A rotating quantum dot: 5 electrons (3 up, 2 down) with angular momentum 5 at coupling 4

In the 2D continuum and in oscillator units, 5 electrons (3 up, 2 down) have H = Σ (pᵢ² + rᵢ²)/2 + Σ 4/rᵢⱼ, with ten pairs. Bound the lowest energy E with total angular momentum 5.

Final and intermediate bounds are rounded outwards (lower ones down, upper ones up), with their coefficients rounded in the safe direction. Gaps come from the printed bounds.

1. No repulsion. Angular momentum 5 takes at least 5 quanta, so E ≥ 5 + 5 = 10.

2. A tangent. 1/r is convex in r², so 1/r ≥ 3/(2d) − r²/(2d³) for any d > 0, which leaves a solvable oscillator. The sum of rᵢⱼ² is the particle number times the sum of squared distances from the centre of mass, so only the relative modes soften, to a frequency Ω. Here Ω² = 1 − 20/d³ and the constant is 60/d. The 5 quanta cost 1 each in the centre of mass and Ω < 1 otherwise, so with zero-point motion the oscillators give at least 1 + 9Ω. At and near the optimized d:
d = 3: Ω = √(1 − 20/3³) ≥ 0.5091 and E ≥ 1 + 9·0.5091 + 60/3 ≥ 25.58
d = 3.7: Ω = √(1 − 20/3.7³) ≥ 0.7779 and E ≥ 1 + 9·0.7779 + 60/3.7 ≥ 24.21

3. A determinant. Fill the unit oscillator's orbitals, labelled by right and left circular quanta: (0,0) (1,0) (2,0) for spin up; (0,0) (2,0) for spin down. The pair distribution follows from the form factors ⟨a|e^(ik·r)|b⟩, quoted without e^(−x/2), where x = k²/2. Each mode contributes the Laguerre polynomial Lₙ(y) on the diagonal, and the squared modulus (m!/n!)y^(n−m)[Lₘ^(n−m)(y)]² between m < n quanta, with y = x/2. The squared form factors between different orbitals are x/2 for (0,0)(1,0); x²/8 for (0,0)(2,0); x − x²/2 + x³/16 for (1,0)(2,0).
The diagonal form factors sum to 5 − 5x/2 + x²/4, whose square is 25 − 25x + 35x²/4 − 5x³/4 + x⁴/16.
Exchange removes the sum of all squared moduli, 3 + 3x²/4 − x³/8 + x⁴/64 (spin up) and 2 − 2x + 3x²/2 − x³/4 + x⁴/64 (spin down).
Halving the rest, Σ⟨e^(ik·rᵢⱼ)⟩ = (10 − 23x/2 + 13x²/4 − 7x³/16 + x⁴/64)e^(−x). By Fourier transformation, xʲe^(−x) adds to ⟨rˢ⟩ the Gaussian's value times (−s/2)(1 − s/2)…(j − 1 − s/2).
In Σ⟨1/rᵢⱼ⟩ the powers of x count as 1, 1/2, 3/4, 15/8, … times √(π/2), which gives (10 − 23/4 + 39/16 − 105/128 + 105/1024)·√(π/2) ≤ 7.4820.
Its centre of mass isn't in the ground state, so the determinant is kept whole, with the oscillator energy 10, half of it kinetic.

4. The upper bound. Stretching that state by t gives ⟨H⟩ ≤ 5/t² + 5t² + 29.928/t. At t = 1.54, E ≤ 33.41.

Result: 25.58 ≤ E ≤ 33.41. The gap is 33.4% of the trial energy's rise above step 1, 23.41.

The single tangent and the same determinant at other couplings, with gaps relative to the upper bound's rise above 10:
Coupling 0.8: 13.592 ≤ 1 + 9·√(1 − 4/2.33³) + 12/2.33 ≤ E ≤ 5(1.14² + 1/1.14²) + 5.9856/1.14 ≤ 15.596, a gap of 35.8%
Coupling 2.4: 19.956 ≤ 1 + 9·√(1 − 12/2.7³) + 36/2.7 ≤ E ≤ 5(1.36² + 1/1.36²) + 17.9568/1.36 ≤ 25.155, a gap of 34.3%
Coupling 6: 31.930 ≤ 1 + 9·√(1 − 30/3.3³) + 90/3.3 ≤ E ≤ 5(1.7² + 1/1.7²) + 44.892/1.7 ≤ 42.588, a gap of 32.7%
Coupling 10: 43.15 ≤ 1 + 9·√(1 − 50/3.8³) + 150/3.8 ≤ E ≤ 5(2² + 1/2²) + 74.82/2 ≤ 58.66, a gap of 31.9%
Coupling 20: 66.55 ≤ 1 + 9·√(1 − 100/4.7³) + 300/4.7 ≤ E ≤ 5(2.5² + 1/2.5²) + 149.64/2.5 ≤ 91.91, a gap of 31.0%